Weighted cluster bounds for the Hubbard model on a chain with triangles, four-rings and four sites per cell at n = 3/2

Spin-½ electrons move on an infinite one-dimensional lattice with sites A, B, C and D in each cell. Each cell's bonds, with the far end's cell offset in brackets, are of five types:
  α: A–C, A–D
  β: B–C, B–D(1)
  γ: C–D
  δ: C–D(1)
  ζ: D–C(1)
Coordination numbers are 2 for A and B, and 5 for C and D.

  H = −Σ_bonds t T_ij + Σ_sites U d_i,

with T_ij = Σ_σ (c†_iσ c_jσ + h.c.), n_i = n_i↑ + n_i↓ and d_i = n_i↑ n_i↓. Here t = 1 and U = 2. There are n = 3/2 electrons per site, or 6 per cell, and e is the ground-state energy per site. How well do clusters of 2 to 7 sites, and stars, bound e from below?

Bounds are rounded outwards (lower ones down, upper ones up), and levels are rounded down unless marked “about”; a tiny safety margin can shift even round values. Unless stated otherwise, gaps and percentages come from the printed numbers.

Single bonds. Sharing each site's terms equally among its bonds writes H − μ Σ n_i, with μ = 5.2, as a sum of two-site operators h.
  α, 2 per cell (1 = A, 2 = C): h = −T_12 + d_1 + 0.4 d_2 − 2.6 n_1 − 1.04 n_2. With N = 0 to 4 electrons the lowest levels are 0, −3.0883, −5.5902, −4.76 − 0.04√769 ≥ −5.8693 and −5.88.
  β, 2 per cell (1 = B, 2 = C): the same h as α.
  γ, 1 per cell (1 = C, 2 = D): h = −T_12 + 0.4(d_1 + d_2) − 1.04(n_1 + n_2). The levels are 0, −2.04, −1.88 − 0.2√101 ≥ −3.8900, −3.72 and −3.36.
  δ, 1 per cell (1 = C, 2 = D): the same h as γ.
  ζ, 1 per cell (1 = D, 2 = C): the same h as γ.
A cell has ⟨Σ n_i⟩ = 6, so e ≥ [2 × (−5.88) + 2 × (−5.88) − 3.89 − 3.89 − 3.89 + 5.2 × 6]/4 = −0.9975.

Stars. Give each site its own terms, with μ = 2.5, and half of each of its bonds. Its neighbours then enter through a single orbital 2, with hopping ½√(Σt²).
  A: Σt² = 2 × 1², so h = −√0.5 T_12 + 2 d_1 − 2.5 n_1, with lowest levels 0, −1.25 − 0.25√33 ≥ −2.6862, −1.75 − 0.25√73 ≥ −3.8861, −3.5 and −3 for N = 0 to 4.
  B: Σt² = 2 × 1², so h = −√0.5 T_12 + 2 d_1 − 2.5 n_1, with lowest levels 0, −1.25 − 0.25√33 ≥ −2.6862, −1.75 − 0.25√73 ≥ −3.8861, −3.5 and −3 for N = 0 to 4.
  C and D: Σt² = 5 × 1², so h = −√1.25 T_12 + 2 d_1 − 2.5 n_1, with lowest levels 0, −1.25 − 0.75√5 ≥ −2.9271, −4.6029, −2.75 − 0.25√21 ≥ −3.8957 and −3 for N = 0 to 4.
So e ≥ [−3.8861 − 3.8861 + 2 × (−4.6029) + 2.5 × 6]/4 = −0.4945.

Upper bounds come from trial states. Uncorrelated sites, filled at random so as to minimize just the on-site terms, have energy 1. A Hartree–Fock state with no appreciable local spins and about equal densities on equivalent sites gives e ≤ 0.0629. Matrix-product states of bond dimension 16, 40 and 100 give e ≤ 0.0997, 0.0363 and 0.0322. A gap is the distance from a lower bound to 0.0322, relative to the energy 1 − 0.0322 = 0.9678 gained over the uncorrelated sites.

Anderson's clusters. Averaging a ground state over the lattice's symmetries keeps its energy and gives equivalent terms equal means. The equivalent sites are C ~ D. So if a cluster operator h has the same total coefficient, for each type of term, as one cell of H − μ Σ n_i, then 4e − 6μ = ⟨h⟩, which is at least the lowest level λ of h over all sectors of particle number and Sᶻ. Each bound has its own best μ, and a cluster's means refer to a mixture of the lowest states of h with the right density. Several clusters (I, II, …) may share h, and then their λ add. In equal sharing, each of them counts once for every symmetric copy that it has per cell. The table gives the lower bound on e when each total is shared equally, and when the shares are optimized. Sites are named by position, so B1 is site B of cell 1.
row | sites | shape | bonds | largest sector | equal weights | optimized | gap | seconds
(a) | A0 C0 D0; B0 C0 D1; C0 D0 C1 | triangle; triangle; path | 2α 1γ; 2β 1δ; 1γ 1ζ | 9 | −0.4304 | −0.1696 | 21% | 0.3
(b) | A0 C0 D0; B0 C0 D1; A0 D0 C1 | triangle; triangle; path | 2α 1γ; 2β 1δ; 1α 1ζ | 9 | −0.4694 | −0.2755 | 32% | 0.3
(c) | A0 B0 C0 D0; C0 D0 C1 D1 | triangle, one dangling site; 4-ring | 2α 1β 1γ; 2γ 1δ 1ζ | 36 | −0.6336 | −0.4743 | 52% | 0.2
(d) | A0 B0 C0 D0; B0 C0 D1 C2 | triangle, one dangling site; triangle, one dangling site | 2α 1β 1γ; 2β 1δ 1ζ | 36 | −0.2976 | −0.1598 | 20% | 0.3
(e) | A0 B0 C0 D0 D1; B0 C0 D0 C1 D1 | two triangles; triangle, 4-ring | 2α 2β 1γ 1δ; 2β 2γ 1δ 1ζ | 100 | −0.2127 | −0.1141 | 15% | 0.7
(f) | A0 B0 C0 D0 D1; B0 A1 C1 D1 C2 | two triangles; triangle, two dangling sites | 2α 2β 1γ 1δ; 2α 1β 1γ 1ζ | 100 | −0.3131 | −0.1569 | 20% | 0.8
(g) | A0 B0 C0 D0 C1 D1 | two triangles, 4-ring | 2α 2β 2γ 1δ 1ζ | 400 | −0.1508 | −0.0978 | 13% | 0.6
(h) | B0 C0 A1 C1 D1 C2 | two triangles, one dangling site | 2α 2β 1γ 1δ 1ζ | 400 | −0.1610 | −0.0699 | 11% | 0.6
(i) | A0 B0 C0 D0 A1 C1 D1 | three triangles, 4-ring | 4α 2β 2γ 1δ 1ζ | 1225 | −0.0975 | −0.0966 | 13% | 1
(j) | B0 C0 D0 A1 C1 D1 C2 | two triangles, 4-ring, one dangling site | 2α 2β 2γ 1δ 2ζ | 1225 | −0.2075 | −0.0425 | 7.7% | 2
With equal weights (c), (f) and (j) each lose to some smaller cluster. Optimized, (h) with 6 sites beats every equal-weight row. At equal size, optimized (h) beats (g) and (j) beats (i) despite having fewer bonds.

Number the sites as listed, from 1. Row (a) has bonds α 12 13, γ 23 in I, β 12 13, δ 23 in II and γ 12, ζ 23 in III. Its optimized weights, at μ = 3.48, round to
  h on I = −2(T_12 + T_13)/2 − 0.68 T_23 + 2 d_1 − 3.48 n_1 − 1.36(n_2 + n_3)/2.
  h on II = −2(T_12 + T_13)/2 − T_23 + 2 d_1 + 1.42(d_2 + d_3)/2 − 3.48 n_1 − 2.81(n_2 + n_3)/2.
  h on III = −0.32 T_12 − T_23 + 0.12 d_1 + 1.49 d_2 + 0.97 d_3 − 0.01 n_1 − 1.62 n_2 − 1.16 n_3.
With 0, 1, 2, … electrons the lowest levels are about 0.00, −4.19, −7.36, −7.675, −7.680, −7.680, −7.680 on I; 0.00, −4.46, −8.20, −9.11, −9.464, −9.465, −9.16 on II; 0.00, −2.44, −4.32, −4.416, −4.417, −3.91, −3.00 on III. The proved minima give e ≥ [−7.6801 − 9.4651 − 4.4173 + 3.48 × 6]/4 ≥ −0.1707. A separate certificate, not shown, has less rounded coefficients, and its own minima over all particle numbers give −0.1696.

Row (g) has bonds α 13 14, β 23 26, γ 34 56, δ 36, ζ 45. Its optimized weights, at μ = 3.38, round to
  h = −0.99 T_13 − 1.01 T_14 − 1.01 T_23 − 0.99 T_26 − 0.79 T_34 − 0.21 T_56 − T_36 − T_45 + 2 d_1 + 2 d_2 + 0.97 d_3 + 1.55 d_4 + 0.89 d_5 + 0.59 d_6 − 3.38 n_1 − 3.38 n_2 − 1.95 n_3 − 2.33 n_4 − 1.34 n_5 − 1.14 n_6.
The levels are about 0.00, −5.04, −9.81, −13.38, −16.46, −18.34, −19.86, −20.49, −20.671, −20.671, −20.48, −19.87, −19.04. The proved minimum gives e ≥ [−20.6715 + 3.38 × 6]/4 ≥ −0.0979. A separate certificate with less rounded coefficients gives −0.0978.

Row (h) has bonds α 34 35, β 12 15, γ 45, δ 25, ζ 56. Its optimized weights, at μ = 3.22, round to
  h = −0.87 T_34 − 1.13 T_35 − 0.87 T_12 − 1.13 T_15 − T_45 − T_25 − T_56 + 2 d_3 + 2 d_1 + 3.23 d_5 + 0.77 d_6 − 3.22 n_3 − 3.22 n_1 − 0.59 n_2 − 0.59 n_4 − 4.37 n_5 − 0.89 n_6.
The levels are about 0.00, −6.12, −11.29, −14.51, −16.98, −18.28, −19.30, −19.47, −19.595, −19.602, −19.595, −18.94, −17.76. The proved minimum gives e ≥ [−19.6025 + 3.22 × 6]/4 ≥ −0.0707. A separate certificate with less rounded coefficients gives −0.0699.

Row (j) has bonds α 45 46, β 12 16, γ 23 56, δ 26, ζ 35 67. In its certificate, at μ = 3.34, h is the sum over rows of the coefficient times the average of the operators.
operators | equal share | mean at equal shares (uncertified) | optimized coefficient, rounded
T_ij on α bonds, total −2:
  T_45 | 1/2 | 0.76 | −0.94
  T_46 | 1/2 | 1.04 | −1.06
T_ij on β bonds, total −2:
  T_12 | 1/2 | 0.22 | −0.96
  T_16 | 1/2 | 0.57 | −1.04
T_ij on γ bonds, total −1:
  T_23 | 1/2 | 1.04 | −0.1
  T_56 | 1/2 | −0.09 | −0.9
T_ij on ζ bonds, total −1:
  T_35 | 1/2 | 1.16 | −0.34
  T_67 | 1/2 | 1.05 | −0.66
d_i on C and D, total 4:
  d_2 | 1/5 | 0.37 | 0.43
  d_3 | 1/5 | 0.50 | 0.35
  d_5 | 1/5 | 0.38 | 0.56
  d_6 | 1/5 | 0.18 | 2.31
  d_7 | 1/5 | 0.74 | 0.35
n_i on C and D, total −6.68:
  n_2 | 1/5 | 1.27 | −0.94
  n_3 | 1/5 | 1.44 | −0.49
  n_5 | 1/5 | 1.32 | −1.2
  n_6 | 1/5 | 0.90 | −3.46
  n_7 | 1/5 | 1.74 | −0.59
The terms that leave no choice add −T_26 + 2 d_4 + 2 d_1 − 3.34 n_4 − 3.34 n_1.
The levels are about 0.00, −5.53, −10.53, −13.91, −16.63, −17.75, −18.62, −19.36, −19.95, −20.207, −20.213, −20.192, −20.05, −19.55, −18.72. The proved minimum gives e ≥ [−20.2127 + 3.34 × 6]/4 ≥ −0.0432. A separate certificate with less rounded coefficients gives −0.0425. Equal weights let ⟨T_23⟩ exceed ⟨T_56⟩ by 1.13, and the optimum brings both to about 0.53.

Reweighting (j) gains 0.1650, or 69% of its gap at equal weights. By the unrounded bounds of separate runs, reweighting only n_i gives 49% of that gain, only d_i gives 41% and only T_ij gives 37%. Reweighting all but n_i gives 84%, all but d_i gives 96% and all but T_ij gives 52%.

The gap 0.0747 of (j) splits among the terms of H by the difference of their uncertified means:
term | coefficient per site | mean in the bound | in the best trial state | part of the gap
T_ij on α bonds | −0.5 | 0.5444 | 0.5285 | 0.008
T_ij on β bonds | −0.5 | 0.3284 | 0.5300 | −0.101
T_ij on γ bonds | −0.25 | 0.5322 | 0.4675 | 0.016
T_ij on δ bonds | −0.25 | 0.9477 | 0.4402 | 0.127
T_ij on ζ bonds | −0.25 | 1.3088 | 1.1808 | 0.032
d_i on A | 0.5 | 0.6674 | 0.6845 | 0.009
d_i on B | 0.5 | 0.7678 | 0.6897 | −0.039
d_i on C and D | 1 | 0.3735 | 0.3964 | 0.023

Result: −0.0425 ≤ e ≤ 0.0322, a gap of 7.7%. The lower bound comes from the separate certificate for row (j). The best mean-field energy found, 0.0629, is too high by 0.0307 to 0.1054.